Lower bounds from smaller clusters, for an exciton on a neutral double donor with hole mass 1 and electron mass 3

Five point charges move in continuous three-dimensional space, with H = Σ pᵢ²/2mᵢ + Σᵢ<ⱼ qᵢqⱼ/rᵢⱼ and ħ = 1. Particles 1 to 5 have charges +2, −1, −1, −1, +1 and masses ∞, 3, 3, 3, 1. E is the bottom of the spectrum. No exclusion principle is imposed, as if identical particles were bosons or all had different internal states. Labels such as 12 name groups of particles. Bound E by splitting H.

Bounds are rounded outwards (lower ones down, upper ones up). Gaps, and percentages of them, come from the printed numbers.

If H is split into pieces, E is at least the sum of their ground energies. An attraction −g/r with kinetic energy νk²/2, where the momentum k is conjugate to the separation, has the ground energy −g²/(2ν). An isolated pair has ν = 1/mᵢ + 1/mⱼ:
attracting pairs | g | ν | energy alone
12, 13, 14 | 2 | 1/3 | −6
25, 35, 45 | 1 | 4/3 | −0.375

Drop the repulsions (15, 23, 24, 34) and divide each particle's kinetic energy equally among its attractions. Rounded down, the pairs get ν₁₂ = ν₁₃ = ν₁₄ = 1/6; ν₂₅ = ν₃₅ = ν₄₅ = 0.5, so E ≥ −½[3 × 4/(1/6) + 3 × 1/0.5] = −39.000. Better, particle 2 gives all to 12; 3 gives all to 13; 4 gives all to 14; 5 gives 1/3 to 25, 1/3 to 35 and 1/3 to 45. Then ν₁₂ = ν₁₃ = ν₁₄ = ν₂₅ = ν₃₅ = ν₄₅ = 1/3, and E ≥ −½[3 × 4/(1/3) + 3 × 1/(1/3)] = −22.500.

Any combination Σcₙpₙ with cⱼ − cᵢ = 1 (and c₁ = 0) is conjugate to the separation of i and j. A semidefinite program picks
k₁₂ = p₂ + 0.002p₃ + 0.002p₄ + 0.11p₅, ν₁₂ = 0.325
k₁₃ = 0.002p₂ + p₃ + 0.002p₄ + 0.11p₅, ν₁₃ = 0.325
k₁₄ = 0.002p₂ + 0.002p₃ + p₄ + 0.11p₅, ν₁₄ = 0.325
k₂₅ = −0.127p₂ + 0.015p₃ + 0.015p₄ + 0.873p₅, ν₂₅ = 0.431
k₃₅ = 0.015p₂ − 0.127p₃ + 0.015p₄ + 0.873p₅, ν₃₅ = 0.431
k₄₅ = 0.015p₂ + 0.015p₃ − 0.127p₄ + 0.873p₅, ν₄₅ = 0.431
To three decimals, Σνk² is 0.332p₂² + 0.332p₃² + 0.332p₄² + 0.997p₅² − 0.001p₂·p₅ − 0.001p₃·p₅ − 0.001p₄·p₅, and twice the kinetic energy is 0.333p₂² + 0.333p₃² + 0.333p₄² + p₅². Unrounded, the latter minus the former is positive semidefinite. So E ≥ −½[3 × 4/0.325 + 3 × 1/0.431] ≥ −21.942.

A triple can also keep part of a repulsion. Each takes a positive part of the kinetic form, which fixes its three ν (rounded here, with their shares of the isolated values; the rest of each is spent in triples that lack that pair). Its energy is at least inf (hφ)/φ for its Hamiltonian h and any φ > 0 (Barta). Here log φ is a polynomial of 255 terms in compactified distances, and Bernstein expansions verify the infimum. With optimized shares:
123 (and likewise 124, 134): potential −0.87/r₁₂ − 0.87/r₁₃ + 0.95/r₂₃, with ν₁₂ = 0.1402 (42%), ν₁₃ = 0.1402 (42%), ν₂₃ = 0.2639 (40%). Its pair 12 alone would have −2.699, and the triple is above −2.7260.
125 (and likewise 135, 145): potential −0.26/r₁₂ − 0.79/r₂₅ + (2/3)/r₁₅, with ν₁₂ = 0.05235 (16%), ν₂₅ = 0.44438 (33%), ν₁₅ = 0.19424 (19%). Its pair 25 alone would have −0.7022, and the triple is above −0.7349.
235 (and likewise 245, 345): potential −0.105/r₂₅ − 0.105/r₃₅ + 0.05/r₂₃, with ν₂₅ = 0.1166 (8.7%), ν₃₅ = 0.1166 (8.7%), ν₂₃ < 0.0001. Its pair 25 alone would have −0.0473, and the triple is above −0.0927.
So E ≥ −3 × 2.7260 − 3 × 0.7349 − 3 × 0.0927 ≥ −10.661.

From above, 300 correlated Gaussians give E ≤ −9.563, in ball arithmetic. Relative to that energy:
pieces | E ≥ | gap | seconds
pairs, equal shares | −39.000 | 308% | –
pairs, tuned shares | −22.500 | 135% | –
pairs, mixed momenta | −21.942 | 129% | 0.03
triples | −10.661 | 11% | 75
Thus −10.661 ≤ E ≤ −9.563, from the row for triples. Triples close 91% of the gap that pairs leave.

The rest is uncertified. The triples' own trial energies add up to −10.473, so up to about 17% of their gap comes from bounding them, and the rest from the splitting. With the repulsions dropped, the best triples would give about −21.6. In the Gaussian state the repulsion is 1.48 (15) and 6.45 (23, 24, 34), or 64% of the pairs' gap of 12.379. Each triple's mean in that state exceeds its bound. The last column is the loss, relative to |E|, of the best splitting without that triple and its copies.
triple | mean | excess, over all copies | loss without it
123 (×3) | −2.5598 | 0.4986 | 80%
125 (×3) | −0.6160 | 0.3567 | 24%
235 (×3) | −0.0121 | 0.2418 | 1.8%

The relaxations' optimal ⟨1/r⟩, beside the Gaussian state's:
pairs | coupling | pairs' optimum | triples' optimum | Gaussians
12, 13, 14 | −2 | 6.15 | 3.6 | 4.14
15 | +2 | dropped | 0.53 | 0.741
23, 24, 34 | +1 | dropped | 0.83 | 2.15
25, 35, 45 | −1 | 2.32 | 1.1 | 0.747